A massless particle in a power-law potential in one dimension: local-energy bounds for a nonlocal operator

In the continuum in one dimension (ħ = c = 1), H = |p| + V(r), where |p| = √(−∇²), r = |x| and V = r^(1/4). Bound the lowest level E for even parity and odd parity. Gaps are relative to the kinetic energy.

Bounds are rounded outwards (lower ones down, upper ones up). Gaps come from the printed numbers.

Dividing out x turns the odd sector into the radial problem in D = 3 dimensions, and the even one has D = 1. The kernel of |p| is negative off the diagonal, so Barta's inequality survives: E ≥ inf L, with L = V + (|p|ψ)/ψ, for any positive ψ. Take ψ = z^h Q(z), with z = a²/(a² + r²), h = (D + 1)/2 and a polynomial Q. Since z^h is the Poisson kernel, |p| acts on it by a derivative in a, and further derivatives give |p|z^(h+j) = z^h Tⱼ(z)/a, with T₀ = 2hz − 1 and Tⱼ₊₁ = Tⱼ + [Tⱼ/2 − (1 − z)(hTⱼ + zTⱼ′)]/(h + j). For each number of terms, a is chosen anew and linear programs choose Q, which is rounded to integers, and interval arithmetic proves each infimum. The tables show L at a few radii, the Ritz upper bound from the same functions, and the gap between the two bounds.

For even parity, D = 1, and the recursion starts with T₀ = −1 + 2z, T₁ = −1/2 − 2z + 4z², T₂ = −3/8 − 3z/4 − 3z² + 6z³ and T₃ = −5/16 − z/2 − z² − 4z³ + 8z⁴.
- a = 1.2 and Q = 1 give L = V + (−5 + 10z)/6 ≥ 0.7, tightest at r ≈ 3.3. This ψ has ⟨|p|⟩ = 5/12 and ⟨V⟩ ≈ 0.84965.
- a = 1 and Q = 13 − 19z + 11z² give L = V + (−61 + 446z − 872z² + 528z³)/(8Q) ≥ 1.01, tightest at r ≈ 0, 0.60 and 3.9.
- a = 1 and Q = 43 − 115z + 179z² − 103z³ − 32z⁴ + 42z⁵ give L ≥ 1.1, tightest at r ≈ 0.45, 1.1 and 3.9.
- With two or four terms the search removed under 15% of the error, so no bound is listed.
terms | L(0.2) | L(0.5) | L(1) | L(2.5) | L(5) | lower | upper | gap | lower bound's time
1 | 1.457 | 1.428 | 1.150 | 0.736 | 0.753 | 0.7 | 1.2664 | 234% | 6 ms
3 | 1.460 | 1.049 | 1.200 | 1.084 | 1.036 | 1.01 | 1.2165 | 85% | 0.2 s
6 | 1.416 | 1.114 | 1.115 | 1.145 | 1.126 | 1.1 | 1.2121 | 46% | 0.4 s
With up to eight terms Ritz reaches 1.2120, which leaves a gap of 46% of the kinetic energy, itself about 0.242.

For odd parity, D = 3, and the recursion starts with T₀ = −1 + 4z, T₁ = −1/4 − 2z + 6z², T₂ = −1/8 − z/2 − 3z² + 8z³ and T₃ = −5/64 − z/4 − 3z²/4 − 4z³ + 10z⁴.
- a = 2 and Q = 1 give L = V + (−1 + 4z)/2 ≥ 1.26, tightest at r ≈ 5.7. This ψ has ⟨|p|⟩ = 3/4 and ⟨V⟩ ≈ 1.1062.
- a = 2.5 and Q = 11 − 21z + 15z² give L = V + (−61 + 628z − 1368z² + 960z³)/(20Q) ≥ 1.59, tightest at r ≈ 0, 2.0 and 6.8.
- a = 2.5 and Q = 54 − 182z + 289z² − 174z³ − 39z⁴ + 63z⁵ give L ≥ 1.661, tightest at r ≈ 1.3, 2.8 and 6.8.
- With two or four terms the search removed under 15% of the error, so no bound is listed.
terms | L(0.6) | L(2) | L(4) | L(8) | L(20) | lower | upper | gap | lower bound's time
1 | 2.215 | 1.689 | 1.314 | 1.299 | 1.635 | 1.26 | 1.8562 | 177% | 9 ms
3 | 2.212 | 1.599 | 1.643 | 1.599 | 1.873 | 1.59 | 1.6905 | 30% | 0.2 s
6 | 2.041 | 1.679 | 1.677 | 1.668 | 1.923 | 1.661 | 1.6871 | 7.7% | 0.4 s
With up to eight terms Ritz reaches 1.6869, which leaves a gap of 7.7% of the kinetic energy, itself about 0.337.

The step from even parity to odd parity is between 0.44 and 0.59.